Which occupied and virtual blocks of T1 and T2 matter: one C=C bond and one C–N σ bond of the cation C=C[NH+]=C with its H5–C1–C2–N dihedral at 95°

The cation C₃H₆N⁺ (SMILES C=C[NH+]=C, with its heavy atoms numbered from the left), turned about its C1–C2 bond so that the dihedral H5–C1–C2–N is 95° (from 180°). Bond lengths in Å: C1–C2 1.33; C2–N 1.39. We keep 6 electrons in 6 localized RHF/6-31G* orbitals, and freeze the other 24. Filled in the mean field: 1 = σ(C2–N), 2 = σ(C1–C2), 3 = π(C1–C2). Empty: 4 = π*(C1–C2), 5 = σ*(C2–N), 6 = σ*(C1–C2).

H = Σ h_pq E_pq + ½ Σ (pq|rs)(E_pq E_rs − δ_qr E_ps), where E_pq = a_p†a_q + b_p†b_q, and a and b annihilate up and down electrons. Our bounds are for this finite model, defined by these rounded integrals, with h_pq = h_qp, (pq|rs) = (qp|rs) = (rs|pq) and all others zero. Repulsion integrals under 10 were replaced by their mean field. All energies are in millihartree.
h11 = −3495, h22 = −3636, h33 = −2640, h44 = −2494, h55 = −2488, h66 = −2286, h12 = −116, h13 = 114, h15 = −205, h16 = 46, h23 = 27, h25 = −58, h26 = 189, h34 = 200, h35 = 13, h45 = 94, h46 = 36, h56 = 68
(11|11) = 799, (11|22) = 400, (11|33) = 372, (11|44) = 381, (11|55) = 695, (11|66) = 406, (22|22) = 779, (22|33) = 498, (22|44) = 524, (22|55) = 463, (22|66) = 690, (33|33) = 421, (33|44) = 445, (33|55) = 401, (33|66) = 480, (44|44) = 497, (44|55) = 417, (44|66) = 527, (55|55) = 683, (55|66) = 466, (66|66) = 669
(13|13) = 16, (14|14) = 13, (15|15) = 165, (16|16) = 13, (23|23) = 58, (24|24) = 29, (25|25) = 26, (26|26) = 144, (34|34) = 126, (35|35) = 17, (36|36) = 27, (45|45) = 22, (46|46) = 41, (56|56) = 27
(11|12) = 10, (11|13) = −17, (11|15) = −66, (11|23) = −13, (11|25) = 41, (11|26) = −82, (11|34) = −98, (11|45) = 25, (11|46) = −13, (11|56) = −10, (22|15) = 90, (22|16) = −23, (22|25) = −12, (22|35) = −12, (22|56) = −12, (33|15) = 58, (33|26) = −13, (33|34) = −14, (44|15) = 65, (44|16) = −10, (44|34) = 10, (55|12) = 10, (55|25) = 28, (55|26) = −101, (55|34) = −108, (55|45) = 15, (66|14) = 10, (66|15) = 93, (66|16) = −16, (66|25) = −12
(12|15) = 12, (12|25) = 13, (12|56) = −12, (13|14) = −11, (13|23) = 10, (13|35) = 13, (13|45) = −16, (14|23) = −11, (14|35) = −12, (14|45) = 13, (15|26) = −33, (15|34) = −31, (16|25) = −10, (16|56) = 16, (23|25) = −10, (23|45) = −14, (23|46) = 44, (24|36) = 27, (25|56) = −21, (26|34) = 101, (26|56) = −12, (34|56) = −11, (35|45) = −15, (45|46) = −10

We want the energy E of the lowest singlet to within 0.7, using only some blocks of the three-index conditions. A block takes each factor from one class of the mean field's orbitals: occupied (o), {1,2,3}; virtual (v), {4,5,6}. The variational 2-RDM (two-electron reduced density matrix) lower bound, or bootstrap, is a semidefinite program. Its unknowns are the one- and two-body moments (expectation values), and it minimizes ⟨H⟩ under conditions that the true state meets. The moments that it finds, the minimizer, need not be those of any state. They can be taken real, and averaged over spin rotations. We start with the sum rules ⟨N⟩ = 6, ⟨E_pq N⟩ = 6⟨E_pq⟩ and ⟨S²⟩ = 0, and with ⟨O†O⟩ ≥ 0 for every O that removes two electrons (the P condition), adds two (Q) or moves one (G). At each step we try further conditions, shortlist them, and from that list keep the cheapest that meets the target, or else the cheapest that gains at least two thirds as much as the best. A new block can be a matrix of its own, or share one with other blocks, which adds the entries between them. If it joins the last matrix that we kept, we count only the rise in cost.

For orbital 1, say, α1 = a1†a1, β1 = b1†b1, α1′ = 1 − α1, n1 = E11, m1 = 2 − n1, S1 is its spin, and d1 projects on double occupation. A configuration lists the number of electrons in each orbital. The upper bound comes from a truncated configuration-interaction (CI) trial state, here multireference CISD (up to two electrons moved from 222000 or 220200), at −12677.70. Its main configurations, with their weights rounded down, are 222000 93.2%, 220200 4.4%, 211101 0.69%, 022020 0.52%, 220110 0.33%, 202002 0.24%. We build several such states with the help of full CI, which is affordable here, and pick one with a small error. Full CI also guides the search, by showing how much is left to gain. Numbers are computed in floating point unless they are called proved. Proved bounds are rounded outwards. Unproved energies and gains can be off by 1 in their last digit, as we round them so that they add up. Working uses the printed numbers, an expectation value given without working uses the unrounded moments, and a 0 may be a small number rounded.

Step 1. P, Q and G give −12682.77, which leaves a gap of 5.07. We show a few of the moments, rounded, in units of 10⁻⁴. We mostly pick ones that differ a lot from the trial state's, or that a test below depends on.
moment | meaning | trial state | minimizer
d6 | σ*(C1–C2) doubly occupied | 29 | 40
m3 | holes in π(C1–C2) | 1081 | 1191
n4 | electrons in π*(C1–C2) | 1053 | 1154
m2n6 | holes in σ(C1–C2) times electrons in σ*(C1–C2) | 184 | 234
m3n4 | holes in π(C1–C2) times electrons in π*(C1–C2) | 1982 | 2188
S4·S6 | spin correlation of π*(C1–C2) and σ*(C1–C2) | −38 | −47
E62E43 | electrons from σ(C1–C2) to σ*(C1–C2) and from π(C1–C2) to π*(C1–C2) | −1379 | −1489
Against the trial state, the minimizer changes the terms of H that move no electrons by +8.9. Among the others, it saves most on moving two electrons from σ(C1–C2) and π(C1–C2) to π*(C1–C2) and σ*(C1–C2) (−2.5), then a pair from σ(C2–N) to σ*(C2–N) (−2.5), then a pair from σ(C1–C2) to σ*(C1–C2) (−2.2).
With K = n4 + n5 + n6 electrons excited, ⟨K(K − 1)⟩/⟨K⟩ would be 1 for double excitations alone. It is 1.03 in the trial state and 1.20 in the minimizer, whose excitations come in larger bunches.

To find the numbered tests, we scan thousands of simple three-index inequalities at the minimizer, and pick a few that it breaks, favouring short ones with a large estimated gain.

Erdahl's T1 condition is ⟨O†O + OO†⟩ ≥ 0 for any sum O of products of three annihilators. The three-body terms cancel.
(1) This tests the amplitude for moving two electrons from π(C1–C2) and π*(C1–C2) to σ(C2–N) and σ*(C2–N) with the T1 operators u = a2b2a6, v = a2a3b4 and w = a1a2b5, writing (u,v) for ⟨u†v + vu†⟩.
(u,u) = ⟨α2β2α6 + α2′β2′α6′⟩ = ⟨α6 + α2′β2′ − α2′α6 − β2′α6⟩ = 75 + 43 − 71 − 46 = 1
(v,v) = ⟨α2α3β4 + α2′α3′β4′⟩ = ⟨β4 + α2′α3′ − α2′β4 − α3′β4⟩ = 577 + 12 − 38 − 538 = 13
(w,w) = ⟨α1α2β5 + α1′α2′β5′⟩ = ⟨β5 + α1′α2′ − α1′β5 − α2′β5⟩ = 109 + 13 − 77 − 14 = 31
(u,v) = ⟨−a6†b2†b4a3⟩ = 6
(u,w) = ⟨a6†b2†b5a1⟩ = 3
(v,w) = ⟨−a1†b5†b4a3⟩ = −17
For O = 4u − 3v − 2w, (O,O) = 16(1) + 9(13) + 4(31) − 24(6) − 16(3) + 12(−17) = −139, which is impossible. The trial state gives 49.

T2 is like T1, but for products of a creator followed by two annihilators.
(2) This tests the spins and occupations of σ(C1–C2), π*(C1–C2) and σ*(C1–C2) with the T2 operators u = b6†a4a6 and v = b2†a2a4.
(u,u) = ⟨α4α6β6′ + α4′α6′β6⟩ = ⟨β6 + α4α6 − α4β6 − α6β6⟩ = 75 + 13 − 45 − 40 = 3
(v,v) = ⟨α2β2′α4 + α2′β2α4′⟩ = ⟨α2′ − α2′β2′ − α2′α4 + β2′α4⟩ = 78 − 43 − 21 + 38 = 52
(u,v) = ⟨a2†b6†b2a6⟩ = 25
For O = 2u − v, (O,O) = 4(3) + 52 − 4(25) = −36, which is impossible. The trial state gives 7.8.

A condition's cost is its number of Lagrange multipliers: one for an equation or inequality, and r(r + 1)/2 for each spin block with r rows, which makes 2034 for P, Q and G. Its least eigenvalue is that of its matrix at the current minimizer, in the moments' units, with a row for each distinct product of operators. Its gain is the rise in the bound when we add it and solve again.
condition | cost | least eigenvalue | gain
T1 on ooo | 37 | 9279 | 0.00
T1 on oov | 423 | −13 | 1.50
T1 on ovv | 423 | −13 | 1.53
T1 on vvv | 37 | 9279 | 0.00
T2 on o†oo | 423 | −3.7 | 0.03
T2 on o†ov | 1863 | −16 | 1.07
T2 on o†vv | 423 | 9265 | 0.00
T2 on v†oo | 423 | 9270 | 0.00
T2 on v†ov | 1863 | −17 | 1.28
T2 on v†vv | 423 | −4.8 | 0.05
We keep T1 on ovv, and the gap falls to 3.54.

Step 2. The unit is now 10⁻⁵.
moment | meaning | trial state | minimizer
d6 | σ*(C1–C2) doubly occupied | 290 | 355
m3 | holes in π(C1–C2) | 10808 | 11909
n4 | electrons in π*(C1–C2) | 10527 | 11525
m2n6 | holes in σ(C1–C2) times electrons in σ*(C1–C2) | 1841 | 2134
E43² | a pair from π(C1–C2) to π*(C1–C2) | −41147 | −42706
⟨K(K − 1)⟩/⟨K⟩ is 1.21, against 1.03 in the trial state.

(3) This tests the amplitude for moving an electron from π(C1–C2) to σ*(C2–N) with the T1 operators u = a2a3b6, v = a2b3a6 and w = b2a5a6.
(u,u) = ⟨α2α3β6 + α2′α3′β6′⟩ = ⟨β6 + α2′α3′ − α2′β6 − α3′β6⟩ = 690 + 166 − 415 − 334 = 107
(v,v) = ⟨α2β3α6 + α2′β3′α6′⟩ = ⟨α6 + α2′β3′ − α2′α6 − β3′α6⟩ = 690 + 403 − 652 − 334 = 107
(w,w) = ⟨β2α5α6 + β2′α5′α6′⟩ = ⟨β2′ − β2′α5 − β2′α6 + α5α6⟩ = 762 − 183 − 415 + 144 = 308
(u,v) = ⟨−a3†b6†b3a6⟩ = 135
(u,w) = 0
(v,w) = ⟨−a5†b2†b3a2⟩ = −84
For O = 4u − 4v − w, (O,O) = 16(107) + 16(107) + 308 − 32(135) − 8(0) + 8(−84) = −1260, which is impossible. The trial state gives 807.

(4) This tests the amplitude for moving an electron from σ(C2–N) to σ*(C1–C2) with the T2 operators u = b6†a4a6, v = b2†a2a4 and w = b6†a1a4.
(u,u) = ⟨α4α6β6′ + α4′α6′β6⟩ = ⟨β6 + α4α6 − α4β6 − α6β6⟩ = 690 + 121 − 366 − 355 = 90
(v,v) = ⟨α2β2′α4 + α2′β2α4′⟩ = ⟨α2′ − α2′β2′ − α2′α4 + β2′α4⟩ = 762 − 411 − 222 + 338 = 467
(w,w) = ⟨α1α4β6′ + α1′α4′β6⟩ = ⟨α4 − α1′α4 + α1′β6 − α4β6⟩ = 5762 − 278 + 135 − 366 = 5253
(u,v) = ⟨a2†b6†b2a6⟩ = 237
(u,w) = ⟨−a6†a1α4 + a6†a1β6⟩ = −399 + 20 = −379
(v,w) = ⟨−a2†b6†b2a1⟩ = −5
For O = 18u − 9v + w, (O,O) = 324(90) + 81(467) + 5253 − 324(237) + 36(−379) − 18(−5) = −18102, which is impossible. The trial state gives 9064.

From here on we list a block on its own only if its least eigenvalue is negative, and among the six lowest for single blocks. We try only a few shared matrices: up to five that add a block to the last matrix that we kept and, from step 3, up to two that pair new blocks of the other type, T1 or T2. Where there are more to choose from, we compare their least eigenvalues, and favour low ones. We solve with 12 conditions, and list 7.
condition | cost | least eigenvalue | gain
T1 on oov | 423 | −95 | 0.39
T2 on o†oo | 423 | −23 | 0.02
T2 on o†ov | 1863 | −78 | 0.36
T2 on v†ov | 1863 | −59 | 0.27
T1 on ovv and ooo in one matrix | 262 | −155 | 0.77
T1 on ovv and oov in one matrix | 1233 | −186 | 1.23
T1 on ovv and vvv in one matrix | 262 | −50 | 0.29
We keep T1 on ovv and oov in one matrix, and the gap falls to 2.31.

Step 3. The unit is now 10⁻⁴.
moment | meaning | trial state | minimizer
m3 | holes in π(C1–C2) | 1081 | 1145
n4 | electrons in π*(C1–C2) | 1053 | 1111
m3n4 | holes in π(C1–C2) times electrons in π*(C1–C2) | 1982 | 2106
E43² | a pair from π(C1–C2) to π*(C1–C2) | −4115 | −4236
E62² | a pair from σ(C1–C2) to σ*(C1–C2) | −1030 | −1124

We solve with 12 conditions, and list 6.
condition | cost | least eigenvalue | gain
T2 on o†ov | 1863 | −2.5 | 0.10
T2 on v†ov | 1863 | −1.2 | 0.07
T1 on ovv, oov and ooo in one matrix | 487 | −9.8 | 0.84
T1 on ovv, oov and vvv in one matrix | 487 | −9.9 | 0.83
T2 on o†vv and v†ov in one matrix | 3987 | −11 | 0.51
T2 on o†ov and v†oo in one matrix | 3987 | −11 | 0.62
We keep T1 on ovv, oov and ooo in one matrix, and the gap falls to 1.47.

Step 4. The unit is now 10⁻⁵.
moment | meaning | trial state | minimizer
d6 | σ*(C1–C2) doubly occupied | 290 | 314
m2n5 | holes in σ(C1–C2) times electrons in σ*(C2–N) | 83 | 354
n5n6 | electrons in σ*(C2–N) times electrons in σ*(C1–C2) | 45 | 288
S4·S6 | spin correlation of π*(C1–C2) and σ*(C1–C2) | −378 | −413
E62E43 | electrons from σ(C1–C2) to σ*(C1–C2) and from π(C1–C2) to π*(C1–C2) | −13788 | −14359
Against the trial state, the minimizer changes the terms of H that move no electrons by +3.85. Among the others, it saves most on moving two electrons from σ(C1–C2) and π(C1–C2) to π*(C1–C2) and σ*(C1–C2) (−1.22), then a pair from σ(C1–C2) to σ*(C1–C2) (−0.81), then a pair from σ(C2–N) to σ*(C2–N) (−0.68).

(5) This tests the spins and occupations of σ(C1–C2), π*(C1–C2) and σ*(C1–C2) with the T2 operators u = b6†a4a6, v = b2†a2a4 and w = b5†a4a5.
(u,u) = ⟨α4α6β6′ + α4′α6′β6⟩ = ⟨β6 + α4α6 − α4β6 − α6β6⟩ = 699 + 79 − 355 − 314 = 109
(v,v) = ⟨α2β2′α4 + α2′β2α4′⟩ = ⟨α2′ − α2′β2′ − α2′α4 + β2′α4⟩ = 737 − 350 − 176 + 301 = 512
(w,w) = ⟨α4α5β5′ + α4′α5′β5⟩ = ⟨β5 + α4α5 − α4β5 − α5β5⟩ = 1002 + 76 − 374 − 670 = 34
(u,v) = ⟨a2†b6†b2a6⟩ = 242
(u,w) = ⟨−a5†b6†b5a6⟩ = −15
(v,w) = ⟨a2†b5†b2a5⟩ = −16
For O = 11u − 5v + 3w, (O,O) = 121(109) + 25(512) + 9(34) − 110(242) + 66(−15) − 30(−16) = −835, which is impossible. The trial state gives 1607.

We solve with 10 conditions, and list 5.
condition | cost | least eigenvalue | gain
T2 on o†ov | 1863 | −27 | 0.05
T2 on v†ov | 1863 | −14 | 0.07
T1 on ovv, oov, ooo and vvv in one matrix | 552 | −35 | 0.23
T2 on o†ov and v†vv in one matrix | 3987 | −38 | 0.11
T2 on o†ov and v†ov in one matrix | 7371 | −36 | 0.14
We keep T1 on ovv, oov, ooo and vvv in one matrix, and the gap falls to 1.24.

Step 5. The unit is now 10⁻⁴.
moment | meaning | trial state | minimizer
m3 | holes in π(C1–C2) | 1081 | 1107
n5 | electrons in σ*(C2–N) | 180 | 195
m2n5 | holes in σ(C1–C2) times electrons in σ*(C2–N) | 8 | 28
E51² | a pair from σ(C2–N) to σ*(C2–N) | −1465 | −1512
E62E43 | electrons from σ(C1–C2) to σ*(C1–C2) and from π(C1–C2) to π*(C1–C2) | −1379 | −1440

We solve with 8 conditions, and list 4.
condition | cost | least eigenvalue | gain
T2 on o†ov | 1863 | −1.8 | 0.03
T2 on v†ov | 1863 | −1.3 | 0.04
T2 on o†ov and v†ov in one matrix | 7371 | −2.7 | 0.10
T2 on o†ov and o†vv in one matrix | 3987 | −2.5 | 0.09
We keep T2 on o†ov and o†vv in one matrix, and the gap falls to 1.15.

Step 6.
moment | meaning | trial state | minimizer
m3 | holes in π(C1–C2) | 1081 | 1104
n4 | electrons in π*(C1–C2) | 1053 | 1073
n5 | electrons in σ*(C2–N) | 180 | 194
E51² | a pair from σ(C2–N) to σ*(C2–N) | −1465 | −1509
E62E43 | electrons from σ(C1–C2) to σ*(C1–C2) and from π(C1–C2) to π*(C1–C2) | −1379 | −1438

We solve with 8 conditions, and list 4.
condition | cost | least eigenvalue | gain
T2 on o†ov, o†vv and o†oo in one matrix | 2934 | −0.63 | 0.02
T2 on o†ov, o†vv and v†oo in one matrix | 2934 | −0.64 | 0.03
T2 on o†ov, o†vv and v†ov in one matrix | 7209 | −2.6 | 0.07
T2 on o†ov, o†vv and v†vv in one matrix | 2934 | −0.90 | 0.03
We keep T2 on o†ov, o†vv and v†ov in one matrix, and the gap falls to 1.08.

Step 7.
moment | meaning | trial state | minimizer
m3 | holes in π(C1–C2) | 1081 | 1102
n4 | electrons in π*(C1–C2) | 1053 | 1071
n5 | electrons in σ*(C2–N) | 180 | 193
E51² | a pair from σ(C2–N) to σ*(C2–N) | −1465 | −1506
E62E43 | electrons from σ(C1–C2) to σ*(C1–C2) and from π(C1–C2) to π*(C1–C2) | −1379 | −1432
Against the trial state, the minimizer changes the terms of H that move no electrons by +3.03. Among the others, it saves most on moving two electrons from σ(C1–C2) and π(C1–C2) to π*(C1–C2) and σ*(C1–C2) (−1.07), then a pair from σ(C2–N) to σ*(C2–N) (−0.68), then a pair from σ(C1–C2) to σ*(C1–C2) (−0.60).

We solve with 6 conditions, and list 3.
condition | cost | least eigenvalue | gain
T2 on o†ov, o†vv, v†ov and o†oo in one matrix | 4635 | −4.6 | 0.33
T2 on o†ov, o†vv, v†ov and v†oo in one matrix | 4635 | −0.97 | 0.06
T2 on o†ov, o†vv, v†ov and v†vv in one matrix | 4635 | −1.9 | 0.07
We keep T2 on o†ov, o†vv, v†ov and o†oo in one matrix, and the gap falls to 0.75.

We stop here, at our limit of seven steps.

T2′ extends T2 by letting each of its two squares add its own single annihilators, on any of the same orbitals, to O.
These seven additions cost 18526, and fall short of the target. Leaving out each matrix in turn would lose 0.14 and 0.49. For comparison, P, Q and G would leave 1.24 with all of T1 at a cost of 2695, or 0.51 with all of T2′ at a cost of 30201.

For the conditions that we kept, the Lagrange multipliers write H as a constant plus terms with nonnegative expectation values (a sum-of-squares certificate, too long to print). Rounding them and the trial state, checking in exact arithmetic and rounding the result outwards proves −12678.46 ≤ E ≤ −12677.70.
Evaluating the certificate in the trial state shows where the remaining gap is, rounded so as to add up: 0.04 in P, 0.03 in Q, 0.23 in G, 0.10 in T1 on ovv, oov, ooo and vvv in one matrix and 0.35 in T2 on o†ov, o†vv, v†ov and o†oo in one matrix. Full CI gives −12678.15, so 0.45 of the gap is the trial state's own error.